Confinement by zero-point motion across flat valleys

(a) A particle in four dimensions has H = −∇² + V with V = x²y²/2 + x²z²/2 + x²u²/2 + 8y²z² (ħ²/2m = 1). E₀ is its lowest energy. V vanishes along every axis. Show that the spectrum is discrete all the same, and enclose E₀.
(b) As in (a), with V = 8x²y² + x²z²/2 + x²u²/2 + 8y²z².

Bounds are rounded outwards (lower ones down, upper ones up), and the constant 1.018 is rounded down. Percentage gaps come from the rounded numbers as printed.

(a) Split each term 2kx²y² of V into equal halves. One borrows a share s of y's kinetic energy, with −s∂²/∂y² + kx²y² ≥ √(sk)|x|, and the other borrows likewise from x. What is left separates, and −μ∂²/∂x² + g|x| ≥ 1.018(μg²)^(1/3) by the first zero of Ai′. That operator has a discrete spectrum, so H has too.

Let x lend 1/9, y lend 1/4, z lend 1/4 and u lend 25/36 to each term that contains it. Then
  x: μ = 1 − 3(1/9) = 2/3, g = √((1/4)·(1/4)) + √((1/4)·(1/4)) + √((25/36)·(1/4)) = 1/4 + 1/4 + 5/12 = 11/12, μg² = 121/216
  y: μ = 1 − 2(1/4) = 1/2, g = √((1/9)·(1/4)) + √((1/4)·4) = 1/6 + 1 = 7/6, μg² = 49/72
  z: μ = 1 − 2(1/4) = 1/2, g = √((1/9)·(1/4)) + √((1/4)·4) = 1/6 + 1 = 7/6, μg² = 49/72
  u: μ = 1 − (25/36) = 11/36, g = √((1/9)·(1/4)) = 1/6, μg² = 11/1296
so E₀ ≥ 1.018[(121/216)^(1/3) + (49/72)^(1/3) + (49/72)^(1/3) + (11/1296)^(1/3)] > 2.83.

Upper bound. Let ψ² be Gaussian with variances (α, β, δ, ε) and mean 0, so that its kinetic energy is 1/(4α) + 1/(4β) + 1/(4δ) + 1/(4ε). Here ⟨V⟩ = αβ/2 + αδ/2 + αε/2 + 8βδ. With α = 1/2, β = 1/3, δ = 1/3 and ε = 1, E₀ ≤ (1/2 + 3/4 + 3/4 + 1/4) + (1/12 + 1/12 + 1/4 + 8/9) = 32/9 < 3.56.

So 2.83 ≤ E₀ ≤ 3.56, a gap of 21% of the upper bound.

(b) Let x lend 4/25, y lend 9/25, z lend 4/25 and u lend 9/25 to each term that contains it. Then
  x: μ = 1 − 3(4/25) = 13/25, g = √((9/25)·4) + √((4/25)·(1/4)) + √((9/25)·(1/4)) = 6/5 + 1/5 + 3/10 = 17/10, μg² = 3757/2500
  y: μ = 1 − 2(9/25) = 7/25, g = √((4/25)·4) + √((4/25)·4) = 4/5 + 4/5 = 8/5, μg² = 448/625
  z: μ = 1 − 2(4/25) = 17/25, g = √((4/25)·(1/4)) + √((9/25)·4) = 1/5 + 6/5 = 7/5, μg² = 833/625
  u: μ = 1 − (9/25) = 16/25, g = √((4/25)·(1/4)) = 1/5, μg² = 16/625
so E₀ ≥ 1.018[(3757/2500)^(1/3) + (448/625)^(1/3) + (833/625)^(1/3) + (16/625)^(1/3)] > 3.49.

Upper bound. Here ⟨V⟩ = 8αβ + αδ/2 + αε/2 + 8βδ. With α = 2/5, β = 1/5, δ = 2/5 and ε = 6/5, E₀ ≤ (5/8 + 5/4 + 5/8 + 5/24) + (16/25 + 2/25 + 6/25 + 16/25) = 517/120 < 4.31.

So 3.49 ≤ E₀ ≤ 4.31, a gap of 19% of the upper bound.